Twelve strictly correlated electrons in a dome-shaped cloud with an exponential core

In continuous three-dimensional space, twelve electrons have a density ρ that is the sum of a part ∝ exp(−2r), holding 1.5, and a part ∝ (1 − r²/16)^(3/2) for r < 4, holding 10.5. Pairs at distance d repel with w = 1/d. V is the least mean repulsion of any plan, a joint distribution of the 12 positions with density ρ.

Bounds on V are rounded outwards (lower ones down, upper ones up), and percentages come from the printed numbers unless stated otherwise. Each ⟨1/r⟩_k is rounded up.

A simple plan puts electron k in the k-th concentric shell of unit charge, in a random direction. By Newton's theorem it sees the inner ones as central charges, so V ≤ Σ(k − 1)⟨1/r⟩_k ≤ 1·0.852 + 2·0.672 + 3·0.574 + 4·0.509 + 5·0.461 + 6·0.423 + 7·0.391 + 8·0.363 + 9·0.338 + 10·0.313 + 11·0.281 ≤ 25.8.

Upper bounds. The mean number N(r) within r is 1, 2, … at r = 0.995, 1.35, 1.63, 1.86, 2.07, 2.27, 2.47, 2.66, 2.86, 3.08, 3.34. Cut ρ into 2400 thin shells of equal weight, deal them into 200 equally likely configurations, optimize each one's angles and rotate it at random. Placing electrons at N(r) = t, 1 + t, 2 + t, … for 0 < t < 1 gives V ≤ 21.8815, the zigzag t, 2 − t, 2 + t, 4 − t, 4 + t, … gives 21.8428, and annealing the deal gives 21.8350 (13 s).

Lower bounds. Suppose w ≥ g = u(r) + u(r′) + Σ_{l≤L} K_l(r, r′) P_l(cos θ) at all radii and mutual angles θ, where each kernel K_l is positive semidefinite. Summed over all pairs and self-pairs, its term is a sum of squared multipole moments, which average at least those of ρ (zero for l > 0). So V ≥ 11∫ρu + ½∬ρρK₀ − ½Σ∫ρK_l(r, r). A semidefinite program finds g in 20 radial splines, and interval arithmetic checks it everywhere, lowering it slightly where needed. Gaps to the best plan are relative to its repulsion:
L | unknowns | V ≥ | gap | time | g at r = r′ = 2.3
0 | 210 | 15.9720 | 27% | 6 s | 0.217
1 | 420 | 20.6508 | 5.4% | 15 s | 0.306 + 0.133 cos θ
2 | 630 | 21.5114 | 1.5% | 16 s | 0.334 + 0.173 cos θ + 0.057 P₂
3 | 840 | 21.7934 | 0.19% | 14 s | 0.352 + 0.206 cos θ + 0.095 P₂ + 0.030 P₃
4 | 1050 | 21.8089 | 0.12% | 24 s | 0.358 + 0.218 cos θ + 0.110 P₂ + 0.042 P₃ + 0.009 P₄
6 | 1470 | no gain | 0.12% | 35 s | 0.358 + 0.218 cos θ + 0.110 P₂ + 0.042 P₃ + 0.009 P₄
Terms of g under 0.0005 in size are left out.

So 21.8089 ≤ V ≤ 21.8350. What follows is uncertified. In the best plan, multipole fluctuations account for 5% of the unrounded gap (l = 1), 4% (l = 2), 8% (l = 3) and 10% (l = 4). The rest is any other l, w − g on the plan's pairs, and discretization.

The bound's derivative approximates the Kantorovich potential v = δV/δρ; a trap −v would balance the repulsion. The last three columns are averages over the best plan, for an electron at r and for the count within r:
r | N(r) | ρ | v − v(3.7) | r² × outward force | distance to nearest neighbour | count's variance
0.51 | 0.20 | 0.30 | 2.54 | 0.12 | 1.8 | 0.16
0.8 | 0.60 | 0.22 | 2.38 | 0.41 | 1.8 | 0.24
1.3 | 1.83 | 0.15 | 2.01 | 1.45 | 1.8 | 0.14
1.6 | 2.89 | 0.12 | 1.74 | 2.42 | 1.9 | 0.83
1.9 | 4.17 | 0.10 | 1.45 | 3.45 | 1.9 | 0.19
2.2 | 5.63 | 0.083 | 1.17 | 4.48 | 2.1 | 0.60
2.4 | 6.66 | 0.072 | 0.988 | 5.14 | 2.3 | 0.43
2.6 | 7.70 | 0.061 | 0.812 | 5.73 | 2.3 | 0.65
2.9 | 9.20 | 0.045 | 0.564 | 6.68 | 2.3 | 0.94
3.1 | 10.10 | 0.035 | 0.410 | 7.19 | 2.5 | 0.22
3.5 | 11.44 | 0.016 | 0.129 | 8.02 | 2.7 | 0.39
3.7 | 11.81 | 0.0076 | 0 | 8.40 | 2.8 | 0.17

How closely the rounded series for g follow w at r = r′ = 2.3 (rounded and not yet lowered, they can slightly exceed it):
θ | w | L = 1 | L = 2 | L = 4
15° | 1.665 | 0.434 | 0.552 | 0.707
30° | 0.840 | 0.421 | 0.519 | 0.629
45° | 0.568 | 0.400 | 0.471 | 0.529
60° | 0.435 | 0.373 | 0.413 | 0.432
75° | 0.357 | 0.340 | 0.356 | 0.357
90° | 0.307 | 0.306 | 0.306 | 0.306
105° | 0.274 | 0.272 | 0.266 | 0.273
120° | 0.251 | 0.240 | 0.240 | 0.251
150° | 0.225 | 0.191 | 0.220 | 0.225
180° | 0.217 | 0.173 | 0.218 | 0.217

Each program's dual is a relaxed pair distribution. In any plan 12 + 2⟨Σ_{i<j} P_l(cos θ)⟩ is a mean square, but these distributions need to keep it nonnegative only for l ≤ L:
l | L = 1 | L = 2 | L = 4 | plan
1 | 0.3 | 0.1 | 0.03 | 0.03
2 | −50 | 1.4 | 1.4 | 1.7
3 | 28 | −39 | 1.6 | 0.7
4 | 53 | 60 | 0.9 | 2.5
5 | −6 | 1.8 | 25 | 25
6 | −16 | 35 | 26 | 16

Some of the plan's configurations, as radii and angles from the outermost, with their repulsion before rounding:
3.8 at 0°, 3.5 at 87°, 2.7 at 176°, 2.6 at 110°, 2.5 at 115°, 2.3 at 66°, 2.1 at 62°, 1.9 at 114°, 1.8 at 55°, 1.8 at 120°, 1.4 at 41°, 0.39 at 136°: repulsion 21.8
3.7 at 0°, 3.2 at 80°, 2.8 at 171°, 2.7 at 114°, 2.6 at 119°, 2.3 at 67°, 2.2 at 62°, 1.9 at 59°, 1.8 at 110°, 1.7 at 117°, 1.2 at 32°, 0.60 at 138°: repulsion 21.9
3.4 at 0°, 3.4 at 88°, 2.9 at 164°, 2.9 at 97°, 2.5 at 73°, 2.4 at 120°, 2.1 at 61°, 2.1 at 106°, 1.5 at 54°, 1.5 at 130°, 1.2 at 44°, 0.74 at 131°: repulsion 21.8
3.2 at 0°, 3.2 at 81°, 3.0 at 161°, 3.0 at 98°, 2.6 at 74°, 2.5 at 123°, 2.0 at 61°, 2.0 at 103°, 1.6 at 130°, 1.6 at 59°, 1.0 at 41°, 0.86 at 135°: repulsion 21.9
3.2 at 0°, 3.2 at 84°, 3.1 at 97°, 3.0 at 168°, 2.5 at 71°, 2.5 at 120°, 2.2 at 63°, 2.2 at 106°, 1.5 at 57°, 1.5 at 129°, 1.1 at 42°, 0.95 at 132°: repulsion 21.8